²⁷Ne in the d5/2–s1/2–d3/2 shell model with a contact force, spin 5/2

²⁷Ne is modelled as two protons and nine neutrons outside an inert ¹⁶O core, in the finite basis of the orbits 0d5/2, 1s1/2 and 0d3/2 at ε = 0, 0.9 and 5.1 MeV. They interact only through the contact force −C b³ δ(r₁ − r₂), for oscillator orbitals of length b, with C = 70 MeV for pairs of isospin 0 and 50 MeV for isospin 1. Bound E, the lowest of the 400 levels with spin I = 5/2.

Bounds are rounded outwards (lower ones down, upper ones up). Gaps come from the printed numbers, and each set of other percentages is rounded to sum to 100%, counting any unlisted rest.

Diagonal elements of the interaction V, in MeV:
d5/2–d5/2, J = 0…5: −2.50, −1.90, −0.57, −1.07, −0.24, −1.67
d5/2–s1/2, J = 2, 3: −0.56, −1.39 (T = 0) and −0.60, 0 (T = 1)
d5/2–d3/2, J = 1…4: −4.20, −1.67, −0.87, −1.67 (T = 0) and 0, −0.29, 0, −0.95 (T = 1)
s1/2–s1/2, J = 0, 1: −2.03, −2.85
s1/2–d3/2, J = 1, 2: −1.39, −0.83 (T = 0) and 0, −0.40 (T = 1)
d3/2–d3/2, J = 0…3: −1.67, −1.40, −0.33, −1.40
Between J = 0 pairs in d5/2, s1/2, d3/2, V ≈ [−2.50, −0.86, −2.04; −0.86, −2.03, −0.70; −2.04, −0.70, −1.67].

Average over all determinants of protons (d5/2)², neutrons (d5/2)⁶ (s1/2)² (d3/2)¹. Pair counts times means of the unrounded V, isospin 0 then 1, are 7·(−1.5000) + 21·(−0.5000) for d5/2–d5/2, 2·(−1.0417) + 14·(−0.2480) for d5/2–s1/2, 1·(−1.7500) + 7·(−0.4167) for d5/2–d3/2, 1·(−2.0338) for s1/2–s1/2 and 2·(−0.2480) for s1/2–d3/2. With Σε = 6.9, this centroid, taken without regard to spin, is −26.85.

H is the sum over 55 pairs of V + (ε₁ + ε₂)/10, whose lowest eigenvalues, with their (J, T), are at least −6.134 (1, 0), −4.311 (0, 1), −2.438 (3, 0) and −2.130 (2, 0). So E ≥ 55·(−6.134) ≥ −337.37. By Sasaki's bound one pair state holds at most (11 − 1)/2 = 5 pairs, so filling the multiplets gives E ≥ 15·(−6.134) + 15·(−4.311) + 25·(−2.438) ≥ −217.63.

Minimizing ⟨H⟩ over two-body density matrices that obey necessary conditions gives a lower bound. Coupled to good angular momentum, the matrix has 63 entries, with ⟨I²⟩ = 35/4 (which fixes the spin only on average) and ⟨T²⟩ ≥ 63/4. D, Q and G require ⟨O†O⟩ ≥ 0 for O = aa, a†a† and a†a, and T1 and T2 require ⟨O†O + OO†⟩ ≥ 0 for a†a†a† and a†a†a, in blocks labelled by the rank and isospin of O. Where a row's optimum clearly violates a block not yet imposed, one is named. The last row gives up isospin averaging, to fix exactly Z = 2 valence protons.
conditions | blocks, largest size | E ≥ | gap | violated eigenvalue | time
D | 10, 5 | −157.84 | 4698% | G(1, 0): −9.6 | 30 ms
DQ | 20, 5 | −154.32 | 4569% | G(1, 0): −3.1 | 50 ms
DG | 22, 8 | −45.28 | 575% | Q(3, 0): −0.11 | 70 ms
DQG | 32, 8 | −44.79 | 557% | T2(1/2, 1/2): −0.30 | 70 ms
+T1 | 45, 22 | −39.19 | 352% | T2(3/2, 1/2): −0.12 | 0.1 s
+T2 | 60, 66 | −36.07 | 238% | – | 0.7 s
+sharp Z | 64, 130 | −32.21 | 96% | – | 11 s
From above, diagonalization (1,395 states, 0.2 s) gives −29.58. So −32.21 ≤ E ≤ −29.58 MeV, with the lower bound from the +sharp Z row, whose own certificate isn't printed. Gaps to that upper bound are shares of 2.73 MeV, the trial state's gain below the centroid.

In the trial state, the DQG certificate's squares make up its gap of 15.21 MeV (G 86%, D 12%, Q 2%). Of its 12 G blocks, these matter most. Listed, from unrounded values, are the lowest eigenvalue at the DQ optimum, the MeV lost if the block is dropped, its squares' value in the trial state, and the main transitions in its leading square.
block | eigenvalue | loss | value | transitions
(1, 0) | −3.06 | 16 | 1.03 | 64% d3/2→d5/2, 17% d3/2→d3/2, 8% s1/2→s1/2
(3, 0) | −1.26 | 8.8 | 2.00 | 56% d3/2→d5/2, 27% d5/2→d5/2, 11% d3/2→d3/2
(2, 0) | −2.59 | 4.5 | 1.15 | 47% d3/2→s1/2, 32% s1/2→d5/2, 9% d5/2→s1/2
(1, 1) | −1.22 | 1.7 | 5.92 | 39% d3/2→d5/2, 23% d5/2→d5/2, 18% d5/2→d3/2
(2, 1) | −0.55 | 0.49 | 2.10 | 20% d5/2→d5/2, 18% s1/2→d5/2, 18% d3/2→s1/2
(0, 1) | 0.25 | 0.094 | 0.65 | 84% s1/2→s1/2, 13% d5/2→d5/2
(4, 0) | −0.53 | 0.088 | 0.23 | 85% d5/2→d5/2, 13% d3/2→d5/2

The orbits' occupations (uncertified), and the number of pairs in the fullest J = 0 isotriplet:
optimum | d5/2 | s1/2 | d3/2 | pairs
DQ | 5.08 | 2.08 | 3.83 | 19.05
DQG | 6.10 | 2.03 | 2.86 | 1.50
+T1 | 6.78 | 1.98 | 2.24 | 1.70
+T2 | 7.26 | 2.18 | 1.55 | 1.80
diagonalization | 7.64 | 2.01 | 1.35 | 1.37

The lowest level of each of these spins, with the same H, has these two lower bounds and upper bound:
I | DQG | +T2, proton number fixed exactly | E ≤
1/2 | −45.52 | −33.07 | −30.09
3/2 | −45.24 | −32.77 | −31.54
5/2 | −44.79 | −32.21 | −29.58
7/2 | −44.14 | −31.35 | −29.10
9/2 | −43.31 | −30.15 | −27.89
11/2 | −42.27 | −28.55 | −27.75
13/2 | −41.03 | −26.58 | −24.15
These figures can't order I = 1/2 or 5/2 against I = 3/2. Above the I = 3/2 level, I = 7/2 lies at 0.19 to 3.67, I = 9/2 lies at 1.39 to 4.88 and I = 11/2 lies at 2.99 to 5.02 MeV, and I = 13/2 lies above it too. A mixture of the I = 3/2 and 11/2 trial states has the same ⟨I²⟩ as I = 5/2 and an energy of at most −30.94, so no further positivity condition could lift that spin's bound above that energy.